Choosing moments to bound the energy of a C₁₂H₁₂ non-Kekulé diradical with one pentagon in the Hubbard model

The molecule is C₁₂H₁₂, with the SMILES [CH2]C=C1C=CC(C=C)=C1C([CH2])=C. Its 12 carbons, numbered in that order, have one π orbital each, and the 12 bonds are 1–2–…–8, 9–10–11, 3–9, 6–9 and 10–12. The Hamiltonian is H = −t Σ hᵢⱼ + U Σ nᵢ↑nᵢ↓, where hᵢⱼ = Σσ (c†ᵢσ cⱼσ + h.c.) hops along a bond. Here t = 1 and U = 4, so energies are in units of t.

E₀ is the lowest energy of this finite lattice model with 12 π electrons. Which of 11 families of constraints raise a lower bound on it most cheaply?

Bounds are rounded outwards (lower ones down, upper ones up). Unless stated otherwise, gaps and percentages come from the printed numbers.

The Hückel levels are −2.384, −1.578, −1.532, −1, −0.452, −0.347, 0, 0.722, 1, 1.463, 1.879 and 2.228, so 12 free electrons close a shell below a gap of 0.347, at a total of −14.59. With the interaction, the best determinant found, with Sᶻ = 1, gives E₀ ≤ −5.223, and a Lanczos vector of spin 0 over 853,776 determinants gives E₀ ≤ −6.509. Their difference, 1.286, serves as the correlation energy.

A ground state makes the matrix ⟨A†B⟩ positive semidefinite for A, B in any list of operators, and has ⟨A†(Σnᵢ − 12)⟩ = 0, so the least ⟨H⟩ under these conditions is a lower bound. The first list has 1, cᵢσ, nᵢ, nᵢ↑nᵢ↓, cᵢ↑cᵢ↓, the spins Sᵢ and their adjoints. Averaging over spin rotations and the four permutations of the atoms that preserve H leaves 233 unknown moments, and the bound is −14.191. No state has the optimal moments found. They make atom 10 empty, single and double with probabilities p₀ = 0.000, p₁ = 1.000 and p₂ = 0.000, for which Cauchy–Schwarz limits √(⟨h₉,₁₀⟩² + ⟨h₁₀,₁₁⟩² + ⟨h₁₀,₁₂⟩²) to √(8p₁)(√p₀ + √p₂) = 0.00, yet they have √(0.841² + 1.261² + 1.261²) = 1.97.

At atom 3 the equations of motion are
  [c₃↑, H] = −c₂↑ − c₄↑ − c₉↑ + 4n₃↓c₃↑,
  [n₃↓c₃↑, H] = 4n₃↓c₃↑ − (n₃↓c₂↑ − S⁻₃c₂↓ + c†₂↓c₃↑c₃↓) − (n₃↓c₄↑ − S⁻₃c₄↓ + c†₄↓c₃↑c₃↓) − (n₃↓c₉↑ − S⁻₃c₉↓ + c†₉↓c₃↑c₃↓).
They suggest some of these 11 candidates, each taken together with adjoints, spin-rotated images and i ↔ j:
- Hubbard operators: nᵢ↓cᵢ↑ on the 12 atoms
- hops: Σσ c†ᵢσ cⱼσ on the 12 bonds
- triplet pairs: cᵢ↑cⱼ↑ on the 12 bonds
- spin-dressed electrons: Sᶻᵢcⱼ↑ + S⁻ᵢcⱼ↓ on the 12 bonds
- charge-dressed electrons: nᵢcⱼ↑ on the 12 bonds
- pair-dressed holes: c†ⱼ↓cᵢ↑cᵢ↓ on the 12 bonds
- spin-3/2 operators: S⁺ᵢcⱼ↓ on the 12 bonds
- electron triples: cᵢ↑cᵢ↓cⱼ↑ on the 12 bonds
- distant spin dressings: Sᶻᵢcₖ↑ + S⁻ᵢcₖ↓ on the 16 pairs i, k two bonds apart
- two-site density matrices: ρ ⪰ 0 on the 12 bonds
- three-site density matrices: ρ ⪰ 0 on the 16 connected triples

Each round tries every candidate left. The table gives the share of the remaining gap that it closes, and in brackets the moments that it adds. Of those that close at least 2% and a third of the round's largest share, the best per added moment is kept. A row ends when its family is kept. We stop after six rounds. Figures for sets whose bounds aren't printed use unrounded values.

candidate | round 1 | round 2 | round 3 | round 4 | round 5 | round 6
Hubbard operators | 83% (91) | 72% (71)
hops | 50% (181) | 32% (168) | 0% (168) | <0.1% (168) | 0% (168) | 0.1% (149)
triplet pairs | 0% (30) | 1% (30) | 0% (30) | 0% (30) | 0% (30) | 0% (30)
spin-dressed electrons | 0% (235) | 40% (215) | 53% (318)
charge-dressed electrons | 63% (235) | 40% (215) | 16% (318) | 4% (489) | 3% (489) | 4% (687)
pair-dressed holes | 52% (221) | 22% (208) | 9% (311) | 4% (482) | 4% (482) | 5% (680)
spin-3/2 operators | 0% (158) | 10% (144) | 1% (144) | 20% (85)
electron triples | 0% (158) | 10% (144) | 0% (144) | 0% (135) | 0% (135) | 0% (135)
distant spin dressings | 0% (353) | 18% (353) | 28% (451) | 45% (684) | 32% (659)
two-site density matrices | 39% (20)
three-site density matrices | 73% (605) | 56% (585) | 26% (560) | 30% (469) | 12% (469) | 6% (437)

round | added | moments | largest block | seconds for the kept set | E₀ ≥ | gap/correlation energy
1 | two-site density matrices | 253 | 14 | 0.3 | −11.213 | 366%
2 | Hubbard operators | 324 | 14 | 0.3 | −7.838 | 103%
3 | spin-dressed electrons | 642 | 27 | 0.8 | −7.137 | 49%
4 | spin-3/2 operators | 727 | 27 | 1.1 | −7.012 | 39%
5 | distant spin dressings | 1386 | 43 | 3.9 | −6.852 | 27%
6 | three-site density matrices | 1823 | 43 | 7.1 | −6.833 | 25%

The spin-dressed electrons work together with the two-site density matrices: they raise the bound by under 0.001 in round 1, but by 1.900 in round 2. Once the Hubbard operators are in, the gain from three-site density matrices falls from 2.632 to 0.351. Leaving one family out of the final set multiplies its gap by 1.00 (two-site density matrices), 2.9 (Hubbard operators), 2.2 (spin-dressed electrons), 1.00 (spin-3/2 operators), 1.37 (distant spin dressings) and 1.06 (three-site density matrices).

Here are some uncertified moments of the optima found, beside the symmetry-averaged trial state's. Some spin correlations are left out.

moment | round 1 | round 2 | round 6 | trial state
⟨n₁⟩ | 1.000 | 1.000 | 0.999 | 0.996
⟨n₂⟩ | 0.999 | 0.996 | 0.999 | 0.992
⟨n₃⟩ | 1.001 | 1.003 | 0.999 | 0.989
⟨n₄⟩ | 1.000 | 1.001 | 1.003 | 1.009
⟨n₉⟩ | 1.000 | 1.003 | 1.004 | 1.021
⟨n₁↑n₁↓⟩ | 0.059 | 0.061 | 0.069 | 0.067
⟨n₂↑n₂↓⟩ | 0.058 | 0.093 | 0.100 | 0.099
⟨n₃↑n₃↓⟩ | 0.058 | 0.106 | 0.113 | 0.107
⟨n₄↑n₄↓⟩ | 0.058 | 0.086 | 0.095 | 0.103
⟨n₉↑n₉↓⟩ | 0.042 | 0.097 | 0.113 | 0.134
⟨h₁₂⟩ | 1.281 | 1.244 | 1.212 | 1.210
⟨h₂₃⟩ | 1.277 | 0.890 | 0.836 | 0.828
⟨h₃₄⟩ | 1.084 | 0.927 | 0.848 | 0.571
⟨h₃₉⟩ | 0.928 | 0.866 | 0.846 | 0.908
⟨h₄₅⟩ | 1.266 | 1.081 | 1.048 | 1.308
⟨S₁·S₂⟩ | – | – | −0.480 | −0.482
⟨S₂·S₃⟩ | – | – | −0.230 | −0.227
⟨S₃·S₄⟩ | – | – | −0.267 | −0.080
⟨S₃·S₉⟩ | – | – | −0.256 | −0.259

The mean occupations per one-electron orbital, each rounded on its own, are:

level | round 1 | round 2 | round 6 | trial state
−2.384 | 1.988 | 1.919 | 1.862 | 1.858
−1.578 | 1.978 | 1.841 | 1.795 | 1.778
−1.532 | 1.931 | 1.832 | 1.793 | 1.747
−1.000 | 1.990 | 1.696 | 1.717 | 1.700
−0.452 | 1.670 | 1.371 | 1.366 | 1.569
−0.347 | 1.364 | 1.291 | 1.246 | 1.033
0.000 | 0.856 | 0.997 | 1.000 | 1.000
0.722 | 0.034 | 0.403 | 0.379 | 0.416
1.000 | 0.066 | 0.283 | 0.287 | 0.301
1.463 | 0.078 | 0.172 | 0.229 | 0.245
1.879 | 0.042 | 0.111 | 0.176 | 0.201
2.228 | 0.002 | 0.084 | 0.150 | 0.153

With the multipliers checked in interval arithmetic, the families kept give −6.833 ≤ E₀ ≤ −6.509. For other values of U, here is the bracket with the first list and Hubbard operators, and the share of it that one more family closes.

U | 1 | 2 | 8 | 16
E₀ ≤ | −11.680 | −9.488 | −3.724 | −1.939
E₀ ≥ | −12.098 | −10.339 | −5.074 | −2.849
hops | 0% | 0% | 0% | 0%
triplet pairs | 0% | 0% | 0% | 0%
spin-dressed electrons | 57% | 54% | 56% | 61%
charge-dressed electrons | 15% | 14% | 17% | 16%
pair-dressed holes | 9% | 8% | 5% | 2%
spin-3/2 operators | 0% | 0% | 0% | 0%
electron triples | 0% | 0% | 0% | 0%
distant spin dressings | 46% | 36% | 20% | 10%
two-site density matrices | 1% | 0.1% | 0% | 0%
three-site density matrices | 32% | 24% | 31% | 35%